The 5pπ level of FB¹³⁺ at R = 2.5 bohr

An electron in ℝ³ has H = −½Δ − 9/r_A − 5/r_B in atomic units, with A and B fixed 2.5 apart. In ξ = (r_A+r_B)/2.5 and η = (r_B−r_A)/2.5, 5pπ has axial angular momentum m = 1, 3 nodes in ξ and no node in η. We enclose the 5pπ eigenvalue E.

Bounds are rounded outwards (lower ones down, upper ones up). Gaps and percentages come from the printed numbers, unless stated otherwise.

At R = 0 the level is the 5p state of charge 14, at −98/25. At large R, 5pπ becomes A's n = 5 parabolic state with n₁ = 3, n₂ = 0, at −81/50.

With E = −(8/25)p², 2r_Ar_B(H−E) splits into
X = −∂(ξ²−1)∂ + 1/(ξ²−1) + p²(ξ²−1) − 35ξ on ξ > 1 and Y = −∂(1−η²)∂ + 1/(1−η²) + p²(1−η²) − 10η on |η| < 1.
Let α be X's fourth eigenvalue, and β Y's lowest. Both grow with p, and they cancel at the p of 5pπ. So any p and λ with α ≥ λ ≥ −β prove E ≥ −(8/25)p², and the reverse inequalities prove the reverse.

For a lower bound take p = 2.88 and λ = −2.9, and put ν = 35/2p = 875/144 and x = 5.76(ξ−1). Expand in Laguerre functions, f = √x e^(−x/2) Σ cₖLₖ⁽¹⁾(x), whose squared norms go as the binomials C(k+1,1). X is the diagonal 11.52(k+1) − ν(ν−1) − 35, plus D†D with D = x d/dx + x/2 − 731/144, minus 2.88/(x+11.52). D†D is a sum of squares that link neighbouring k. The last term is −1/4 plus more squares, since f²x/(x+11.52) is the minimum of (f−d)² + xd²/11.52 over a second series d with coefficients dₖ. Dropping the squares that reach k ≥ 5 can only lower X + 2.9. It leaves a diagonal tail ≥ 5.92 and this form, exact in the proof and rounded here:
−51.68c₀² − 80.31c₁² − 85.91c₂² − 68.46c₃² − 27.98c₄² + (4.576c₀ + 2c₁)² + 2(3.576c₁ + 3c₂)² + 3(2.576c₂ + 4c₃)² + 4(1.576c₃ + 5c₄)² + 0.25(c₀ − d₀)² + 0.5(c₁ − d₁)² + 0.75(c₂ − d₂)² + (c₃ − d₃)² + 1.25(c₄ − d₄)² + 0.04340(d₀ − d₁)² + 0.1302(d₁ − d₂)² + 0.2604(d₂ − d₃)² + 0.4340(d₃ − d₄)².
Gaussian elimination, here and below on the exact form, gives the pivots 0.293 (d₀), −30.7 (c₀), 0.667 (d₁), −47.9 (c₁), 1.12 (d₂), −38.2 (c₂), 1.63 (d₃), 14.7 (c₃), 1.56 (d₄), 5.38 (c₄). Each negative one counts an eigenvalue under λ, and with 3 negative pivots, α ≥ −2.9.

On series Σ (2l+1)uₗPₗ⁽¹⁾(η) of associated Legendre functions, Y − 2.9 has the form Σ C(l+1,2)[(2l+1)(l²+l−12.9)uₗ² + 10(l+2)(uₗ−uₗ₊₁)² + 8.2944(l+2)(l+3)(uₗ−uₗ₊₂)²/(2l+3)]. Dropping the squares that reach l ≥ 7 leaves a tail ≥ 43.1 and this symmetric 6×6 band matrix:
l | diagonal | to l+1 | to l+2 | pivot
1 | 17.21 | −30 | −19.91 | 17.2
2 | 117.6 | −120 | −71.09 | 65.3
3 | 568.0 | −300 | −165.9 | 178
4 | 1927 | −600 | −316.7 | 619
5 | 4637 | −1050 | – | 2750
6 | 9311 | – | – | 8242
With no negative pivot, β ≥ 2.9 and E ≥ −(8/25)(2.88)² ≥ −2.655.

For an upper bound keep every square, but set the coefficients with k ≥ 5 or l ≥ 7 to zero, which can only raise α and β. At p = 2.86, λ = −3.1 and ν = 875/143, X + 3.1 gives
−52.03c₀² − 81.18c₁² − 87.46c₂² − 70.85c₃² − 31.36c₄² + (4.619c₀ + 2c₁)² + 2(3.619c₁ + 3c₂)² + 3(2.619c₂ + 4c₃)² + 4(1.619c₃ + 5c₄)² + 5(0.6189c₄)² + 0.25(c₀ − d₀)² + 0.5(c₁ − d₁)² + 0.75(c₂ − d₂)² + (c₃ − d₃)² + 1.25(c₄ − d₄)² + 0.04371(d₀ − d₁)² + 0.1311(d₁ − d₂)² + 0.2622(d₂ − d₃)² + 0.4371(d₃ − d₄)² + 0.6556d₄²,
with pivots 0.294 (d₀), −30.7 (c₀), 0.668 (d₁), −48.1 (c₁), 1.12 (d₂), −38.9 (c₂), 1.64 (d₃), 13.2 (c₃), 2.22 (d₄), −7.60 (c₄), so α < −3.1. Y − 3.1 gives Σ C(l+1,2)[(2l+1)(l²+l−13.1)uₗ² + 10(l+2)(uₗ−uₗ₊₁)² + 8.1796(l+2)(l+3)(uₗ−uₗ₊₂)²/(2l+3)], which is about −25 at (u₁, u₂, u₃, u₄, u₅, u₆) = (19, 9, 3, 1, 0, 0). So β < 3.1 and E < −2.617.

Keeping N Laguerre and L Legendre terms, and tuning p, gives these bounds on E. The spreads are the distances between the two bounds on α, and on β, at the true p.
N | L | α spread | β spread | lower | upper | gap/(−E) | time
0 | 0 | – | – | −4.54 | none | – | 4 ms
5 | 2 | 0.05 | 10 | −3.17 | −2.52 | 25% | 9 ms
5 | 4 | 0.05 | 1 | −2.704 | −2.630 | 2.8% | 7 ms
5 | 6 | 0.05 | 0.01 | −2.6387 | −2.6351 | 0.14% | 7 ms
6 | 8 | 0.0002 | 3×10⁻⁵ | −2.637494 | −2.637480 | 0.00053% | 8 ms
8 | 10 | 2×10⁻⁷ | 3×10⁻⁸ | −2.637487831 | −2.637487818 | 4.9×10⁻⁷% | 10 ms
The first row, with no squares, solves 16p + 17.5/p − 306.25/p² = 43.25. With long cuts but one whole group of squares omitted, the bound is −3.55 without D†D (35% too low), −2.93 without p²(1−η²) (11% too low), −2.91 without 10(1−η) (10% too low) and −2.6418 without the differences of the dₖ (0.16% too low).

Uncertified, the eigenfunctions of X and Y for 5pπ have ⟨ξ⟩ = 2.218, ⟨ξ²⟩ = 6.224, ⟨η⟩ = 0.673 and ⟨η²⟩ = 0.505. So ⟨1/r_A⟩ = (4/5)(2.218 + 0.673)/(6.224 − 0.505) = 0.404, ⟨1/r_B⟩ = (4/5)(2.218 − 0.673)/(6.224 − 0.505) = 0.216. Their unrounded values give ⟨−½Δ⟩ = 2.08 and, by the virial theorem, dE/dR = 0.22.

Changing the number of ξ nodes from 3, cuts that reach a gap of 0.01% before rounding give:
level | ξ, η nodes | p | N | L | E
2pπ | 0, 0 | 6.2 | 2 | 10 | [−12.110, −12.108]
3pπ | 1, 0 | 4.4 | 4 | 8 | [−6.1343, −6.1339]
4pπ | 2, 0 | 3.5 | 5 | 7 | [−3.8221, −3.8217]
5pπ | 3, 0 | 2.9 | 6 | 7 | [−2.6376, −2.6374]
6pπ | 4, 0 | 2.5 | 7 | 6 | [−1.9376, −1.9373]
Written as −196/(2(n−δ)²), their midpoints have the quantum defects δ ≈ −0.845, −0.997, −1.064, −1.096 and −1.112.